Replacing the long-range repulsion in a C₁₂H₁₂ non-Kekulé diradical with one hexagon by a short-range lower bound

The molecule is C₁₂H₁₂, with the SMILES [CH2]C=CC([CH2])=Cc1ccccc1. Its 12 carbons, numbered in that order, have one π orbital each, and the 12 bonds are 1–2–3–4–5, 6–7–…–12, 4–6 and 7–12. The Hamiltonian is H = −t Σ hᵢⱼ + U Σ nᵢ↑nᵢ↓ + Σ Vᵢⱼ(nᵢ − 1)(nⱼ − 1), where hᵢⱼ = Σσ (c†ᵢσ cⱼσ + h.c.) hops along a bond. Here t = 2.4 eV and U = 11.26 eV. The geometry is idealized as flat, with bonds of 1.4 Å, regular rings, radial bonds from the rings and 120° angles in the chains; 1–2–3–4, 2–3–4–6, 3–4–6–7 and 4–6–7–12 are trans. The last sum has each pair of atoms once. At r Å apart, Vᵢⱼ is Ohno's form U/√(1 + (Ur/14.4)²) rounded to 0.01 eV, which at the shortest distances gives 7.59 eV at 1.40 Å, 5.25 eV at 2.425 Å and 4.68 eV at 2.80 Å.

E₀ is the lowest energy of this finite Pariser–Parr–Pople model with 12 π electrons. How much of the repulsion can a short-range model keep, while staying below it as an operator?

Bounds are rounded outwards (lower ones down, upper ones up), and the uniform repulsion W is rounded down. Errors come from the printed numbers.

Up to one-body terms the repulsion is ½Σᵢⱼ Vᵢⱼnᵢnⱼ, with Vᵢᵢ = U. Some of its rows are:
atom 1: 11.26, 7.59, 5.25, 3.67, 3.28, 2.87, 2.31, 2.20, 1.82, 1.63, 1.67, 1.95
atom 2: 7.59, 11.26, 7.59, 5.25, 4.68, 3.67, 2.87, 2.77, 2.20, 1.92, 1.95, 2.31
atom 3: 5.25, 7.59, 11.26, 7.59, 5.25, 5.25, 3.67, 3.28, 2.51, 2.20, 2.31, 2.87
atom 4: 3.67, 5.25, 7.59, 11.26, 7.59, 7.59, 5.25, 4.68, 3.28, 2.77, 2.87, 3.67
atom 5: 3.28, 4.68, 5.25, 7.59, 11.26, 5.25, 4.68, 5.25, 3.67, 2.87, 2.77, 3.28
atom 6: 2.87, 3.67, 5.25, 7.59, 5.25, 11.26, 7.59, 5.25, 3.67, 3.28, 3.67, 5.25

Put xᵢ = nᵢ − 1, so that Σxᵢ = 0; all eigenvalues below are on such neutral vectors. If V − W is positive semidefinite on them, dropping ½x·(V − W)x can only lower the energy. This is Onsager's argument, and it leaves the repulsion W and a one-body potential. The simpler model's ground state, tried in the full H, also gives an upper bound. A uniform on-site W can be as large as V's least eigenvalue, 1.785 eV, whose charge pattern is (0.01, 0.02, −0.06, 0.20, −0.03, −0.27, 0.55, −0.40, 0.33, −0.30, 0.31, −0.35). With W = 1.78 eV, the dropped term's mean in H's numerical ground state is spread over V's eigenvectors as follows.

eigenvalue v | ⟨x²⟩ along it | ½(v − 1.78)⟨x²⟩
1.785 | 0.8163 | 0.002
2.060 | 0.6250 | 0.088
2.583 | 0.5623 | 0.226
3.028 | 0.5435 | 0.339
3.090 | 0.5327 | 0.349
4.703 | 0.3293 | 0.481
5.657 | 0.2777 | 0.538
7.540 | 0.2133 | 0.614
9.450 | 0.1998 | 0.766
12.871 | 0.1193 | 0.662
22.819 | 0.0307 | 0.323

A small semidefinite program then chooses, for each of three ranges, a W that is positive semidefinite on neutral vectors and makes that mean nearly least, and V − W ⪰ 0 is checked exactly after rounding. The longest-ranged W is not shown. The table has each entry where some W isn't 0.

atom or pair | V | W on-site | W up to one bond
1 | 11.26 | 5.65 | 7.52
2 | 11.26 | 0.92 | 3.80
3 | 11.26 | 3.43 | 3.77
4 | 11.26 | 0.62 | 4.53
5 | 11.26 | 4.42 | 5.18
6 | 11.26 | 3.38 | 3.51
7 | 11.26 | 0.65 | 3.58
8 | 11.26 | 1.63 | 4.20
9 | 11.26 | 2.55 | 5.55
10 | 11.26 | 1.27 | 4.73
11 | 11.26 | 2.30 | 5.21
12 | 11.26 | 2.18 | 4.98
1–2 | 7.59 | 0 | 2.27
2–3 | 7.59 | 0 | 0.56
3–4 | 7.59 | 0 | 1.49
4–5 | 7.59 | 0 | 1.75
4–6 | 7.59 | 0 | 1.27
6–7 | 7.59 | 0 | 0.92
7–8 | 7.59 | 0 | 1.41
7–12 | 7.59 | 0 | 1.38
8–9 | 7.59 | 0 | 1.89
9–10 | 7.59 | 0 | 2.06
10–11 | 7.59 | 0 | 1.74
11–12 | 7.59 | 0 | 2.21

Each interacting model's energy is certified by Barta's inequality in Lieb's cone of spin-reflection-positive states, in about 6.7 s. The best determinant found, with Sᶻ = 1, gives −24.183 eV, which is 1.314 eV above the last row's upper bound. Errors are measured from that bound, as shares of this correlation energy.

W | largest eigenvalue of V − W | dropped term's mean in H's state | Σ⟨nᵢ↑nᵢ↓⟩ in the simpler model | E₀ ≥ | E₀ ≤ | lower bound's error
none (Hartree) | 22.82 | 8.170 | degenerate | −35.383 | – | 752%
uniform on-site | 21.04 | 4.388 | 2.50 | −30.653 | −24.511 | 392%
on-site | 20.49 | 3.552 | 2.38 | −29.619 | −24.757 | 314%
up to one bond | 15.09 | 1.647 | 2.27 | −27.281 | −25.336 | 136%
up to two bonds | 10.55 | 0.701 | 2.19 | −26.243 | −25.445 | 57%
all of V | 0.00 | 0.000 | 2.12 | −25.498 | −25.497 | –

Cutting V off in the fluctuations x, while keeping the one-body potential, isn't safe. Taking U alone or U and the bonds' Vᵢⱼ as W leaves least eigenvalues of −9.48 and −12.10 eV in V − W, and gives energies of about −14.563 and −31.038 eV, the first of which is above E₀.